An expectation value from energy bounds for a soft Coulomb potential on the line

(a) A particle on the line has H = −d²/dx² + V with V = −4/√(1 + x²) (ħ²/2m = 1). E₀ is its lowest energy. Enclose ⟨1/√(x² + 1)⟩₀, the average in the eigenstate of energy E₀.
(b) As in (a), with V = −6/√(1 + x²).
(c) As in (a), with V = −10/√(1 + x²).

Bounds are rounded outwards (lower ones down, upper ones up). Gaps and percentages come from the rounded numbers as printed.

(a) The ground state has no node, so work among even states. Put y = 1/√(1 + x²) ∈ (0, 1], so that y′ = −xy³, x² = 1/y² − 1 and V = −4y.

If H + λO ≥ e, then E₀ + λ⟨O⟩₀ ≥ e. With an upper bound on E₀, each sign of λ bounds ⟨O⟩₀ from one side. Here O = y. Take ψ = φ = y², so that ψ′/φ = −2xy². Averaging over the normalized φ², ⟨yⁿ⁺²⟩/⟨yⁿ⟩ = (n + 3)/(n + 4) and ⟨y⟩ = 8/(3π) (a ratio of beta functions), so ⟨y⟩ = 8/(3π), ⟨y²⟩ = 3/4 and ⟨y⁴⟩ = 5/8. Then
  kinetic = ⟨4y² − 4y⁴⟩ = 3 − 5/2 = 1/2
  potential = ⟨−4y⟩ = −32/(3π)
and E₀ ≤ 1/2 − 32/(3π) < −2.895. That decimal is used below.

For real W(x), integrating ‖ψ′ + Wψ‖² by parts gives H = A†A + U, with A = d/dx + W and U = V + W′ − W². As A†A ≥ 0, H ≥ inf U, and a number lies under U if the difference can be written with no negative term.

With λ = 2, V becomes −2y. For W = x(y − 7y²/20),
  W′ = 7y²/20 + y³ − 7y⁴/10 and W² = 1 − 7y/10 − 351y²/400 + 7y³/10 − 49y⁴/400
  U = −1 − 13y/10 + 491y²/400 + 3y³/10 − 231y⁴/400
  U + 27/20 = (1 − y)[(y − 2/3)²(941/4000 + 231y/400) + (3249/4000)(y − 94/171)²] ≥ 0
so H + 2O ≥ −27/20 = −1.35. Hence ⟨O⟩₀ ≥ (−27/20 + 2.895)/2 = 309/400 > 0.772.

With λ = −5, V becomes −9y. For W = 5xy/3,
  W′ = 5y³/3 and W² = 25/9 − 25y²/9
  U = −25/9 − 9y + 25y²/9 + 5y³/3
  U + 89/12 = 167/36 − 9y + 25y²/9 + 5y³/3 = (y − 9/10)²(2831/504 + 5y/3) + (9/56)(y − 67/90)² ≥ 0
so H − 5O ≥ −89/12 > −7.417. Hence ⟨O⟩₀ ≤ (−89/12 + 2.895)/(−5) = 2713/3000 < 0.905.

So 0.772 ≤ ⟨1/√(x² + 1)⟩₀ ≤ 0.905, a gap of 84% of the observable's standard deviation (0.158). Numerically (uncertified) ⟨1/√(x² + 1)⟩₀ ≈ 0.8375. On the same scale the lower bound misses it by 41%, and the upper by 43%.

(b) Put y = 1/√(1 + x²) ∈ (0, 1], so that y′ = −xy³, x² = 1/y² − 1 and V = −6y.

Take ψ = φ = y², so that ψ′/φ = −2xy². Averaging over the normalized φ², ⟨yⁿ⁺²⟩/⟨yⁿ⟩ = (n + 3)/(n + 4) and ⟨y⟩ = 8/(3π) (a ratio of beta functions), so ⟨y⟩ = 8/(3π), ⟨y²⟩ = 3/4 and ⟨y⁴⟩ = 5/8. Then
  kinetic = ⟨4y² − 4y⁴⟩ = 3 − 5/2 = 1/2
  potential = ⟨−6y⟩ = −16/π
and E₀ ≤ 1/2 − 16/π < −4.592. That decimal is used below.

With λ = 3, V becomes −3y. For W = x(51y/40 − 17y²/40),
  W′ = 17y²/40 + 51y³/40 − 17y⁴/20 and W² = 2601/1600 − 867y/800 − 289y²/200 + 867y³/800 − 289y⁴/1600
  U = −2601/1600 − 1533y/800 + 187y²/100 + 153y³/800 − 1071y⁴/1600
  U + 43/20 = (1 − y)[(1071/1600)y(y − 2/3)² + (2193/1600)(y − 53/86)² + 1049/275200] ≥ 0
so H + 3O ≥ −43/20 = −2.15. Hence ⟨O⟩₀ ≥ (−43/20 + 4.592)/3 = 407/500 = 0.814.

With λ = −8, V becomes −14y. For W = x(82y/25 − 7y²/5 + 8y³/25),
  W′ = 7y²/5 + 66y³/25 − 14y⁴/5 + 24y⁵/25 and W² = 6724/625 − 1148y/125 − 4187y²/625 + 1036y³/125 − 2473y⁴/625 + 112y⁵/125 − 64y⁶/625
  U = −6724/625 − 602y/125 + 5062y²/625 − 706y³/125 + 723y⁴/625 + 8y⁵/125 + 64y⁶/625
  U + 59/5 = (1 − y)²[(y − 2/3)²(10859/5625 + 152y/375 + 64y²/625) + (176/1125)(y − 13/12)²] ≥ 0
so H − 8O ≥ −59/5 = −11.8. Hence ⟨O⟩₀ ≤ (−59/5 + 4.592)/(−8) = 901/1000 = 0.901.

So 0.814 ≤ ⟨1/√(x² + 1)⟩₀ ≤ 0.901, a gap of 63% of the observable's standard deviation (0.138). Numerically (uncertified) ⟨1/√(x² + 1)⟩₀ ≈ 0.8645. On the same scale the lower bound misses it by 37%, and the upper by 26%.

(c) Put y = 1/√(1 + x²) ∈ (0, 1], so that y′ = −xy³, x² = 1/y² − 1 and V = −10y.

Take ψ = φ = y³, so that ψ′/φ = −3xy². Averaging over the normalized φ², ⟨yⁿ⁺²⟩/⟨yⁿ⟩ = (n + 5)/(n + 6) and ⟨y⟩ = 128/(45π) (a ratio of beta functions), so ⟨y⟩ = 128/(45π), ⟨y²⟩ = 5/6 and ⟨y⁴⟩ = 35/48. Then
  kinetic = ⟨9y² − 9y⁴⟩ = 15/2 − 105/16 = 15/16
  potential = ⟨−10y⟩ = −256/(9π)
and E₀ ≤ 15/16 − 256/(9π) < −8.116. That decimal is used below.

With λ = 6, V becomes −4y. For W = x(3y/2 − 19y²/40),
  W′ = 19y²/40 + 3y³/2 − 19y⁴/20 and W² = 9/4 − 57y/40 − 3239y²/1600 + 57y³/40 − 361y⁴/1600
  U = −9/4 − 103y/40 + 3999y²/1600 + 3y³/40 − 1159y⁴/1600
  U + 4019/1350 = (y − 2/3)²[(1 − y)(7753/4800 + 1159y/1600) + 11/600] + (11/10800)(1 − y) ≥ 0
so H + 6O ≥ −4019/1350 > −2.978. Hence ⟨O⟩₀ ≥ (−4019/1350 + 8.116)/6 = 8672/10125 > 0.856.

With λ = −6, V becomes −16y. For W = 7xy/3,
  W′ = 7y³/3 and W² = 49/9 − 49y²/9
  U = −49/9 − 16y + 49y²/9 + 7y³/3
  U + 55/4 = 299/36 − 16y + 49y²/9 + 7y³/3 = (y − 11/12)²(83/9 + 7y/3) + (1 − y)(239/432 − y/2) + 1/324 ≥ 0
so H − 6O ≥ −55/4 = −13.75. Hence ⟨O⟩₀ ≤ (−55/4 + 8.116)/(−6) = 939/1000 = 0.939.

So 0.856 ≤ ⟨1/√(x² + 1)⟩₀ ≤ 0.939, a gap of 72% of the observable's standard deviation (0.116). Numerically (uncertified) ⟨1/√(x² + 1)⟩₀ ≈ 0.8930. On the same scale the lower bound misses it by 32%, and the upper by 40%.